The transverse-field Ising model on a pentagonal antiprism, at Γ = 4

With Pauli matrices on 10 sites, H = C − Γ Σ Xᵢ and C = Σ J ZᵢZⱼ over 20 bonds:
J = 1 on the path 1–2–…–10, 1–5, 1–6, 1–7, 2–7, 2–8, 3–8, 3–9, 4–9, 4–10, 5–10, 6–10
Bound the lowest energy E₀.

Bounds are rounded outwards (lower ones down, upper ones up), and the values g(b) are rounded down before they are summed. Errors come from the printed bounds.

C is least, −8, in 50 configurations, such as {1,4,6,8} down, which frustrates 1–6, 2–3, 2–7, 3–9, 5–10, 9–10. So −8 − 10×4 = −48 ≤ E₀ ≤ −40, the energy with every X = 1. Give each site half of its bonds' energy, of size at most ½Σ|J|. Xᵢ anticommutes with that, so E₀ ≥ −10×√(4² + 2²) ≥ −44.722. That ignores frustration. Sharing out only 0.85C, and bounding the rest by C's minimum, E₀ ≥ −0.15×8 − 10×√(4² + 1.7²) ≥ −44.663.

No off-diagonal element is positive, so E₀ ≥ min Hψ/ψ over configurations, for any ψ > 0 (Barta). Take ψ = r^(C/2) with r = 0.8962. If flipping site i raises C by 2bᵢ, then Hψ/ψ = Σ g(bᵢ) with g(b) = −b/2 − 4×0.8962ᵇ, which is at least −4.581 at b = 4, −4.213 at 2, −4 at 0, −3.981 at −2, −4.201 at −4. The worst configuration at each value of C:
C | configurations | down spins of the worst | Hψ/ψ
−8 | 50 | {1,4,6,8} | 2g(4) + 4g(2) + 4g(0) ≥ −42.014
−4 | 320 | {2,4,6} | 3g(4) + 5g(0) + 2g(−2) ≥ −41.705
0 | 372 | {1,4,6} | g(4) + 3g(2) + 2g(0) + 3g(−2) + g(−4) ≥ −41.364
4 | 170 | {2,6} | 2g(4) + 2g(0) + 4g(−2) + 2g(−4) ≥ −41.488
8 | 90 | {1,6} | 2g(2) + 2g(0) + 2g(−2) + 4g(−4) ≥ −41.192
12 | 20 | {1} | g(4) + 4g(−2) + 5g(−4) ≥ −41.51
20 | 2 | {} | 10g(−4) ≥ −42.01
So Barta's bound is E₀ ≥ −42.014.

The eigenvector certifies −41.07242 ≤ E₀ ≤ −41.07241. It has mean X ≈ 0.98, and weight ≈ 0.12 on the 50 minima of C. Optimized Barta and Rayleigh bounds, with sizes counted after symmetry, and errors from that upper end relative to the 1.07241 that it gains below −40:
  log ψ ∝ C (1 parameter): −42.011 (88%) and −41.0633 (0.85%)
  a weight per bond (2 parameters): −41.778 (66%) and −41.0646 (0.73%)
  + ZᵢZⱼ at distance 2 (4 parameters): −41.228 (15%) and −41.07206 (0.033%)
  + all ZᵢZⱼ (5 parameters): −41.133 (5.6%) and −41.07236 (<0.01%)
  + any function of each bᵢ (7 parameters): −41.086 (1.3%) and −41.07241 (<0.01%)
Minimizing ⟨H⟩ subject only to ⟨O†O⟩ ≥ 0 needs no enumeration. It gives −41.092 (1.8%; 16 moments) with O spanned by 1 and single Paulis, −41.092 (1.8%; 35 moments) with bond ZZ too and −41.07269 (0.026%; 221 moments, 0.5 s) with all bond strings.

The two simple lower bounds at other fields, each retuned, with wC shared out among the sites and the rest bounded by C's minimum:
Γ | w | anticommutation ≥ | r | Barta ≥ | E₀ ≤
0.25 | 0.05 | −10.30 | 0.541 | −9.34 | −8.99
1 | 0.2 | −17.18 | 0.733 | −14.73 | −13.43
3 | 0.65 | −35.50 | 0.8695 | −32.51 | −31.37
10 | 1 | −101.99 | 0.9537 | −100.93 | −100.46